Local energies for two bosons and an impurity on a pentagon

The bonds ⟨ij⟩ are 1–2, 1–5, 2–3, 3–4, 4–5. Two bosons hop with amplitude −t and an impurity with −t′. Two bosons on one site have energy U, and each boson on the impurity's site adds V. Enclose the lowest eigenvalue E₀ for
  (a) t = 2; t′ = 1; U = 8; V = 6
  (b) t = 2; t′ = 3; U = 3; V = 3

Bounds are rounded outwards (lower ones down, upper ones up). Percentages come from the rounded numbers as printed.

(a) Let ψ depend on the particles' sites, in the order named. No off-diagonal element is positive, so by Perron–Frobenius some ground state is nonnegative and has every symmetry. Up to the site permutations (1 2 3 4 5) and (1 2)(3 5), and exchanging the bosons, the amplitudes (with their weights) are ψ₁ on [1,1,1] (5), ψ₂ on [1,1,2] (10), ψ₃ on [1,1,3] (10), ψ₄ on [1,2,1] (20), ψ₅ on [1,2,3] (20), ψ₆ on [1,2,4] (10), ψ₇ on [1,3,1] (20), ψ₈ on [1,3,2] (10), ψ₉ on [1,3,4] (20). The weight w counts the configurations that share an amplitude. H is symmetric for the squared norm Σ wψ², and ⟨H⟩ = Σ wψ(Hψ)/Σ wψ². On the amplitudes, H acts as
  (Hψ)₁ = 20ψ₁ − 2ψ₂ − 8ψ₄
  (Hψ)₂ = −ψ₁ + 8ψ₂ − ψ₃ − 4ψ₄ − 4ψ₅
  (Hψ)₃ = −ψ₂ + 7ψ₃ − 4ψ₅ − 4ψ₆
  (Hψ)₄ = −2ψ₁ − 2ψ₂ + 5ψ₄ − ψ₅ − 2ψ₇ − 2ψ₈
  (Hψ)₅ = −2ψ₂ − 2ψ₃ − ψ₄ − ψ₆ − 2ψ₇ − 2ψ₉
  (Hψ)₆ = −4ψ₃ − 2ψ₅ − 4ψ₉
  (Hψ)₇ = −2ψ₄ − 2ψ₅ + 4ψ₇ − ψ₈ − 3ψ₉
  (Hψ)₈ = −4ψ₄ − 2ψ₇ − 4ψ₉
  (Hψ)₉ = −2ψ₅ − 2ψ₆ − 3ψ₇ − 2ψ₈ − ψ₉
The row sums are 10, −2, −2, −4, −10, −10, −4, −10, −10, so E₀ ≥ −10 (Gershgorin).

For any positive ψ, the lowest level is a weighted average of the entry-by-entry ratios Hψ/ψ, as the overlap of ψ with that nonnegative ground state shows. So the least ratio is a lower bound (Barta), while ⟨H⟩ is an upper bound. ψ = (1, 2, 3, 2, 4, 5, 3, 5, 5) gives Hψ = (0, −12, −17, −16, −33, −40, −20, −34, −42), with ratios of about 0, −6, −5.67, −8, −8.25, −8, −6.67, −6.8, −8.4. The least gives E₀ ≥ −42/5 = −8.4, and ⟨H⟩ = (−240 − 510 − 640 − 2640 − 2000 − 1200 − 1700 − 4200)/(5 + 40 + 90 + 80 + 320 + 250 + 180 + 250 + 500) = −2626/343 ≤ −7.6559.

ψ = (3, 7, 10, 7, 15, 19, 10, 16, 19) gives Hψ = (−10, −45, −73, −52, −118, −146, −77, −124, −149), with ratios of about −3.33, −6.43, −7.3, −7.43, −7.87, −7.68, −7.7, −7.75, −7.84. The least gives E₀ ≥ −118/15 ≥ −7.8667, and ⟨H⟩ = (−150 − 3150 − 7300 − 7280 − 35400 − 27740 − 15400 − 19840 − 56620)/(45 + 490 + 1000 + 980 + 4500 + 3610 + 2000 + 2560 + 7220) ≤ −7.7161.

Hence −7.8667 ≤ E₀ ≤ −7.7161, a gap of 2.0% of the trial energy's depth below the best unsymmetrized configuration (at 0). Numerically (uncertified) E₀ ≈ −7.7230, so the lower bound has 95% of the slack.

(b) Now
  (Hψ)₁ = 9ψ₁ − 6ψ₂ − 8ψ₄
  (Hψ)₂ = −3ψ₁ + 3ψ₂ − 3ψ₃ − 4ψ₄ − 4ψ₅
  (Hψ)₃ = −3ψ₂ − 4ψ₅ − 4ψ₆
  (Hψ)₄ = −2ψ₁ − 2ψ₂ − 3ψ₅ − 2ψ₇ − 2ψ₈
  (Hψ)₅ = −2ψ₂ − 2ψ₃ − 3ψ₄ − 3ψ₆ − 2ψ₇ − 2ψ₉
  (Hψ)₆ = −4ψ₃ − 6ψ₅ − 4ψ₉
  (Hψ)₇ = −2ψ₄ − 2ψ₅ + ψ₇ − 3ψ₈ − 5ψ₉
  (Hψ)₈ = −4ψ₄ − 6ψ₇ − 4ψ₉
  (Hψ)₉ = −2ψ₅ − 2ψ₆ − 5ψ₇ − 2ψ₈ − 3ψ₉
The row sums are −5, −11, −11, −11, −14, −14, −11, −14, −14, so E₀ ≥ −14.

ψ = (4, 5, 5, 5, 6, 6, 5, 6, 6) gives Hψ = (−34, −56, −63, −58, −75, −80, −65, −74, −79), with ratios of about −8.5, −11.2, −12.6, −11.6, −12.5, −13.33, −13, −12.33, −13.17. The least gives E₀ ≥ −40/3 ≥ −13.3334, and ⟨H⟩ = (−680 − 2800 − 3150 − 5800 − 9000 − 4800 − 6500 − 4440 − 9480)/(80 + 250 + 250 + 500 + 720 + 360 + 500 + 360 + 720) = −4665/374 ≤ −12.4732.

ψ = (9, 13, 15, 13, 18, 20, 16, 18, 20) gives Hψ = (−101, −157, −191, −166, −227, −248, −200, −228, −252), with ratios of about −11.22, −12.08, −12.73, −12.77, −12.61, −12.4, −12.5, −12.67, −12.6. The least gives E₀ ≥ −166/13 ≥ −12.7693, and ⟨H⟩ = (−4545 − 20410 − 28650 − 43160 − 81720 − 49600 − 64000 − 41040 − 100800)/(405 + 1690 + 2250 + 3380 + 6480 + 4000 + 5120 + 3240 + 8000) ≤ −12.5538.

Hence −12.7693 ≤ E₀ ≤ −12.5538, a gap of 1.7% of the trial energy's depth below the best unsymmetrized configuration (at 0). Numerically E₀ ≈ −12.5565, so the lower bound has 99% of the slack.